Seven quantum particles joined as a network of 14 bonds: bounds from springs

Seven distinguishable particles of mass 1 move in the two-dimensional continuum at zero total momentum. They are bonded along 12, 13, 14, 15, 16, 23, 24, 25, 26, 34, 35, 36, 47, 57, and H = Σpᵢ²/2mᵢ + Σ_bonds v(r), with ħ = 1. Bound the ground-state energy E for v = −1/r and v = r³.

Bounds are rounded outwards (lower ones down, upper ones up), and the constants in their formulas in the safe direction. Percentages come from the printed numbers.

If the kinetic energy is at least Σap², with each p conjugate to its bond, then E is at least the sum of the lowest levels e(a) of ap² + v. The naive split divides each particle's 1/2m equally among its bonds. Any springs kr²/2 on the bonds give a split that wastes nothing: if their ground state has ⟨r²⟩ = D on a bond, then a = kD²/2 and p = Σₗ⟨rₗ·r⟩pₗ/⟨r²⟩ (optimized Hall–Post). In the tables D, a and e are rounded down in turn, and sums count each bond of a row. For k = 1 the normal modes' z = ω² solve (z − 4)(z − 6)²(z³ − 12z² + 42z − 42) = 0, and are 1.74, 3.66, 4, 6, 6, 6.60, so Σω = ΣD ≈ 12.70.
bonds | naive a | D | a
12, 13, 23 | 1/10 + 1/10 = 1/5 | 0.816496 | 0.333332
14, 15, 24, 25, 34, 35 | 1/10 + 1/8 = 9/40 | 0.882395 | 0.389310
16, 26, 36 | 1/10 + 1/6 = 4/15 | 0.928550 | 0.431102
47, 57 | 1/8 + 1/4 = 3/8 | 1.085195 | 0.588824

For v = −1/r, scaling gives e(a) = −1/a. The best springs obey k ∝ 1/D^(3/2), solved by iteration (0.05 s) and rounded.
bond | naive e | e at k = 1 | tuned k | D | a | e
12 (×3) | −5.000 | −3.001 | 1 | 0.8614 | 0.3710 | −2.696
14 (×6) | −4.445 | −2.569 | 0.82 | 0.9846 | 0.3974 | −2.517
16 (×3) | −3.750 | −2.320 | 0.75 | 1.0447 | 0.4092 | −2.444
47 (×2) | −2.667 | −1.699 | 0.39 | 1.6160 | 0.5092 | −1.964
Summing over bonds gives E ≥ −58.254 (naive), −34.775 (k = 1) and −34.450 (tuned k). Parabolas α + 2.43 kr²/2 that touch v lie above it, so envelope theory gives Σα + Σω ≤ −25.818 + 11.041 × √2.43, and E ≤ −8.606. A Gaussian with variances sD has ⟨H⟩ ≤ 2.7601/s − 17.279/√s, so E ≤ −27.042 at s = 0.102. Write it as exp(−ρ²/4s). Any function of this hyperradius ρ sees at most −0.92004∇² − 56.021/ρ in 12 dimensions, the operator that reproduces those terms, so E ≤ −28.190.
Thus −34.450 ≤ E ≤ −28.190. Relative to the best upper bound, the three splits fall short by 107%, 23% and 22%, and the envelope misses by 69%. Tuning the springs closes 5% of the gap left at k = 1.

For v = r³, scaling gives e(a) ≥ 2.18746 a^(3/5). The best springs obey k ∝ √D, solved by iteration (0.05 s) and rounded.
bond | naive e | e at k = 1 | tuned k | D | a | e
12 (×3) | 0.832 | 1.13153 | 0.89 | 0.856705 | 0.326604 | 1.11777
14 (×6) | 0.893 | 1.24198 | 0.92 | 0.918531 | 0.388101 | 1.23967
16 (×3) | 0.989 | 1.32034 | 0.94 | 0.962671 | 0.435565 | 1.32853
47 (×2) | 1.214 | 1.59195 | 1 | 1.094206 | 0.598643 | 1.60783
Summing over bonds gives E ≥ 13.249 (naive), 17.99139 (k = 1) and 17.99258 (tuned k). Parabolas α + 2.49 kr²/2 that touch v lie below it, so envelope theory gives Σα + Σω ≥ −3.225 + 12.260 × √2.49, and E ≥ 16.120. A Gaussian with variances sD has ⟨H⟩ ≤ 3.0653/s + 48.066 s^(3/2), so E ≤ 18.068 at s = 0.283. Functions of its hyperradius see at most −1.0218∇² + 1.0898 ρ³ in 12 dimensions, so E ≤ 18.047.
Thus 17.99258 ≤ E ≤ 18.047. Relative to the best upper bound, the three splits fall short by 27%, 0.31% and 0.30%, and the envelope misses by 11%. Tuning the springs closes 2% of the gap left at k = 1.